At which order in the interaction does each density-matrix bound fail? Chlorine peroxide (ClOOCl) with Cl–O at 2.6 Å, (6e, 6o)

The model geometry is C2, with these bond lengths in Å: Cl1–O1, Cl2–O2 1.78; O1–O2 1.31. Angle: Cl1–O1–O2 112°. Dihedral: Cl1–O1–O2–Cl2 −83°. From there Cl1–O1 and Cl2–O2 are set to 2.6 Å, the pieces moving rigidly. H is the Coulomb Hamiltonian of 6 electrons in the 6 active orbitals of a ¹A CASSCF/cc-pVDZ solution, with 22 inner orbitals (11 a, 11 b) kept full. The orbitals listed are the canonical Hartree–Fock orbitals of this H. This finite model is defined by its integrals in double precision, and its lower bounds say nothing about the continuum.

Orbitals (C2 labels; main atomic weights):
1 (a): σ(O1–O2); O 2p 98%
2 (a): σ(Cl–O); O 2p 50%, Cl 3p 49%
3 (b): σ(Cl–O); Cl 3p 52%, O 2p 47%
4 (a): σ*(Cl–O); Cl 3p 50%, O 2p 50%
5 (b): σ*(Cl–O); O 2p 52%, Cl 3p 47%
6 (b): σ*(O1–O2); O 2p 81%, O 2s 14%

The determinant Φ with occupations |222000⟩ lies at −1068.2374 hartree. E is H's lowest singlet eigenvalue, in millihartree (mEh) from there, and −E will be called the correlation energy. Now let F be Φ's Fock operator and H(λ) = F + λ(H − F), with integrals again in double precision. E(λ) is its lowest singlet eigenvalue minus ⟨Φ|H(λ)|Φ⟩. How do the lower bounds on E(λ)/λ² depend on λ?

Energy bounds are rounded outwards (lower ones down, upper ones up). The gaps and percentages that follow come from the printed numbers.

⟨H⟩ is linear in the one- and two-electron density matrices (the moments), so its minimum under conditions that every state obeys is a lower bound, here certified in interval arithmetic. The minimizing moments are called the optimum. With annihilators a, occupations n = a†a and their total N, ⟨B†B⟩ ≥ 0 for any linear combination B of monomials aa (D), a†a† (Q) or a†a (G). For aaa (T1) or a†aa (T2), the three-electron terms cancel in ⟨B†B + BB†⟩ ≥ 0. The moments are spin-invariant, and obey the sum rules ⟨X(N − 6)⟩ = ⟨XS_z⟩ = 0 for X = 1 or a†a.

The orbital energies are −888, −440, −438, −140, −134, 423 mEh. As λ → 0, E/λ² tends to the MP2 energy. In it, moving electrons i,j → a,b gives −c(x² + y² − xy)/Δ, with the repulsion integrals x = (i,a|j,b) and y = (i,b|j,a), the rise Δ in orbital energies, and c = 1, 2 or 4 orderings of the indices. The largest terms are:
2,3 → 4,5: (2,4|3,5) = −133 and (2,5|3,4) = −79, so −4×(133² + 79² − 133×79)/604 = −88.9
2,2 → 4,4: (2,4|2,4) = 138, so −138²/600 = −31.7
3,3 → 5,5: (3,5|3,5) = 138, so −138²/608 = −31.3
1,1 → 6,6: (1,6|1,6) = 244, so −244²/2622 = −22.7
3,3 → 4,4: (3,4|3,4) = 81, so −81²/596 = −11.0
2,2 → 5,5: (2,5|2,5) = 78, so −78²/612 = −9.9
1,2 → 5,6: (1,5|2,6) = −9 and (1,6|2,5) = −66, so −4×(9² + 66² − 9×66)/1617 = −9.5
From unrounded integrals, all terms add up to −214.93 (uncertified).

Bounds on E/λ², from above by the numerically exact full-CI state Ψ, with each gap as a share of that correlation energy. Pauli caps each spin orbital at one electron, and – was not solved.
λ | weight of Φ | upper | D+Pauli | DQ | DG | DQG | DQG+T1 | DQG+T1+T2
1/32 | 0.99969 | −217.5028 | −19690 (8953%) | −635 (192%) | −222.51 (2.3%) | −220.57 (1.4%) | −217.6161 (0.052%) | –
1/16 | 0.99874 | −220.1379 | −10798 (4805%) | −641 (191%) | −225.28 (2.3%) | −223.34 (1.5%) | −220.2869 (0.068%) | –
1/8 | 0.9947 | −225.5953 | −6288 (2687%) | −654 (190%) | −231.12 (2.4%) | −229.15 (1.6%) | −225.898 (0.13%) | −225.6122 (0.0075%)
1/4 | 0.9763 | −237.3573 | −3900 (1543%) | −685 (189%) | −244.00 (2.8%) | −241.91 (1.9%) | −238.260 (0.38%) | −237.4669 (0.046%)
1/2 | 0.8831 | −264.900 | −2478 (835%) | −761 (187%) | −274.57 (3.7%) | −271.85 (2.6%) | −267.55 (1.0%) | −265.373 (0.18%)
1 | 0.463 | −326.345 | −1567 (380%) | −963 (195%) | −335.87 (2.9%) | −333.49 (2.2%) | −328.179 (0.56%) | −326.680 (0.10%)
2 | 0.079 | −357.221 | −1070 (200%) | −880 (146%) | −365.72 (2.4%) | −365.19 (2.2%) | −358.594 (0.38%) | −357.560 (0.095%)
−1/2 | 0.9484 | −179.693 | −3486 (1840%) | −609 (239%) | −187.56 (4.4%) | −184.85 (2.9%) | −182.54 (1.6%) | −179.928 (0.13%)
−1 | 0.856 | −152.649 | −2179 (1327%) | −1041 (582%) | −165.09 (8.2%) | −161.95 (6.1%) | −159.17 (4.3%) | −153.484 (0.55%)
seconds at λ = 1 | – | – | 0.02 | 0.02 | 0.03 | 0.04 | 0.08 | 0.4

If a gap in E goes as λᵖ, then doubling λ multiplies the gap in E/λ² by 2ᵖ⁻².
conditions | λ | p
D+Pauli | 1/32 to 1/16 | 2 + log₂(10577.8621/19472.4972) = 1.1
DQ | 1/32 to 1/16 | 2 + log₂(420.8621/417.4972) = 2.0
DG | 1/32 to 1/16 | 2 + log₂(5.1421/5.0072) = 2.0
DQG | 1/32 to 1/16 | 2 + log₂(3.2021/3.0672) = 2.1
DQG+T1 | 1/32 to 1/16 | 2 + log₂(0.1490/0.1133) = 2.4
DQG+T1+T2 | 1/8 to 1/4 | 2 + log₂(0.1096/0.0169) = 4.7
To judge by these couplings: D+Pauli fails already at first order; DQ, DG and DQG get the second-order (MP2) term wrong; DQG+T1+T2 has an error that falls much faster than λ²; the order is not clear for DQG+T1.

An eigenvalue is the least value of a condition's mean square over B with coefficients of norm 1. These are uncertified, like the moments below (– if above −10⁻⁵).
λ | 1/8 | 1/4 | 1/2 | 1 | 2 | −1/2 | −1
G at the DQ optimum | −0.040 | −0.16 | −0.58 | −1.6 | −2.0 | −0.33 | −2.0
T1 at the DQG optimum | −0.00028 | −0.00092 | −0.0051 | −0.048 | −0.11 | −0.0047 | −0.0087
T2 at the DQG optimum | −0.00045 | −0.0014 | −0.0080 | −0.077 | −0.16 | −0.0086 | −0.016

At λ = 1/4, the DQ optimum violates G, for example on orbitals 4, 5 [σ*(Cl–O)]. Take B₁ = a†₄↑a₅↓ and B₂ = a†₅↑a₄↓.
rounded mean of | Ψ | DQ
B₁†B₁ = (1−n₄↑)n₅↓ = n₅↓ − n₄↑n₅↓ | 0.006 | −0.005
B₂†B₂ = n₄↓(1−n₅↑) = n₄↓ − n₄↓n₅↑ | 0.006 | −0.005
B₁†B₂ = a†₅↓a₄↑a†₅↑a₄↓ = −a†₅↑a†₅↓a₄↓a₄↑ | −0.005 | −0.016
The last column's −0.005 for B₁ is already impossible, and the cross term makes it worse. For B = B₁ + B₂, ⟨B†B⟩ = −0.005 − 0.005 − 2×0.016 = −0.042, against 0.002 in Ψ.

At λ = 1/4, the DQG optimum violates T1, for example on orbitals 2, 3 [σ(Cl–O)] and 4, 5 [σ*(Cl–O)]. Take B₁ = a₄↑a₃↑a₂↓ and B₂ = a₅↑a₃↓a₃↑ (braces are anticommutators).
rounded mean of | Ψ | DQG
{B₁†, B₁} = n₂↓n₃↑n₄↑ + (1−n₂↓)(1−n₃↑)(1−n₄↑) = 1 − n₂↓ − n₃↑ − n₄↑ + n₂↓n₃↑ + n₂↓n₄↑ + n₃↑n₄↑ | 0.00708 | 0.00549
{B₂†, B₂} = n₃↑n₃↓n₅↑ + (1−n₃↑)(1−n₃↓)(1−n₅↑) | 0.00354 | 0.00272
{B₁†, B₂} = −[n₃↑ + (1−n₃↑)]a†₂↓a†₄↑a₅↑a₃↓ = −a†₂↓a†₄↑a₅↑a₃↓ | −0.00487 | −0.00445
In the last column the cross term's size exceeds the Cauchy–Schwarz limit √(0.00549×0.00272) = 0.00386. For B = B₁ + B₂, ⟨B†B + BB†⟩ = 0.00549 + 0.00272 − 2×0.00445 = −0.00069, against 0.00088 in Ψ.

At λ = 2, the DQ optimum violates G, for example on orbitals 3 [σ(Cl–O)], 5 [σ*(Cl–O)] and 6 [σ*(O1–O2)]. Take B₁ = a†₅↑a₆↓ and B₂ = a†₃↑a₆↓.
rounded mean of | Ψ | DQ
B₁†B₁ = (1−n₅↑)n₆↓ = n₆↓ − n₅↑n₆↓ | 0.092 | −0.199
B₂†B₂ = (1−n₃↑)n₆↓ = n₆↓ − n₃↑n₆↓ | 0.137 | −0.294
B₁†B₂ = −n₆↓a†₃↑a₅↑ | −0.013 | −0.745
The last column's −0.294 for B₂ is already impossible, and the cross term makes it worse. For B = B₁ + B₂, ⟨B†B⟩ = −0.199 − 0.294 − 2×0.745 = −1.983, against 0.203 in Ψ.

At λ = 2, the DQG optimum violates T1, for example on orbitals 2, 3 [σ(Cl–O)] and 5 [σ*(Cl–O)]. Take B₁ = a₅↑a₂↓a₂↑ and B₂ = a₅↑a₃↓a₃↑.
rounded mean of | Ψ | DQG
{B₁†, B₁} = n₂↑n₂↓n₅↑ + (1−n₂↑)(1−n₂↓)(1−n₅↑) = 1 − n₂↑ − n₂↓ − n₅↑ + n₂↑n₂↓ + n₂↑n₅↑ + n₂↓n₅↑ | 0.214 | 0.247
{B₂†, B₂} = n₃↑n₃↓n₅↑ + (1−n₃↑)(1−n₃↓)(1−n₅↑) | 0.058 | 0.002
{B₁†, B₂} = [n₅↑ + (1−n₅↑)]a†₂↑a†₂↓a₃↓a₃↑ = a†₂↑a†₂↓a₃↓a₃↑ | 0.059 | 0.112
In the last column the cross term's size exceeds the Cauchy–Schwarz limit √(0.247×0.002) = 0.022. For B = B₁ − 2B₂, ⟨B†B + BB†⟩ = 0.247 + 4×0.002 − 4×0.112 = −0.193, against 0.210 in Ψ.

At λ = −1, the DG optimum violates Q, for example on orbitals 1 [σ(O1–O2)], 2, 3 [σ(Cl–O)] and 4, 5 [σ*(Cl–O)]. Take B₁ = a†₃↑a†₅↓, B₂ = a†₂↑a†₄↓ and B₃ = a†₁↑a†₁↓.
rounded mean of | Ψ | DG
B₁†B₁ = (1−n₃↑)(1−n₅↓) = 1 − n₃↑ − n₅↓ + n₃↑n₅↓ | 0.038 | 0.040
B₂†B₂ = (1−n₂↑)(1−n₄↓) = 1 − n₂↑ − n₄↓ + n₂↑n₄↓ | 0.038 | 0.038
B₃†B₃ = (1−n₁↑)(1−n₁↓) = 1 − n₁↑ − n₁↓ + n₁↑n₁↓ | 0.005 | 0.005
B₁†B₂ = a₅↓a₃↑a†₂↑a†₄↓ = a†₂↑a†₄↓a₅↓a₃↑ | 0.017 | 0.018
B₁†B₃ = a₅↓a₃↑a†₁↑a†₁↓ = a†₁↑a†₁↓a₅↓a₃↑ | 0.000 | −0.013
B₂†B₃ = a₄↓a₂↑a†₁↑a†₁↓ = a†₁↑a†₁↓a₄↓a₂↑ | 0.000 | 0.012
For B = B₁ − B₂ + 2B₃, the last column gives ⟨B†B⟩ = 0.040 + 0.038 + 4×0.005 − 2×0.018 − 4×0.013 − 4×0.012 = −0.038, against 0.062 in Ψ.

The DQ gap is 67 times the DG gap with repulsion (λ = 1), and 71 times it with attraction (λ = −1).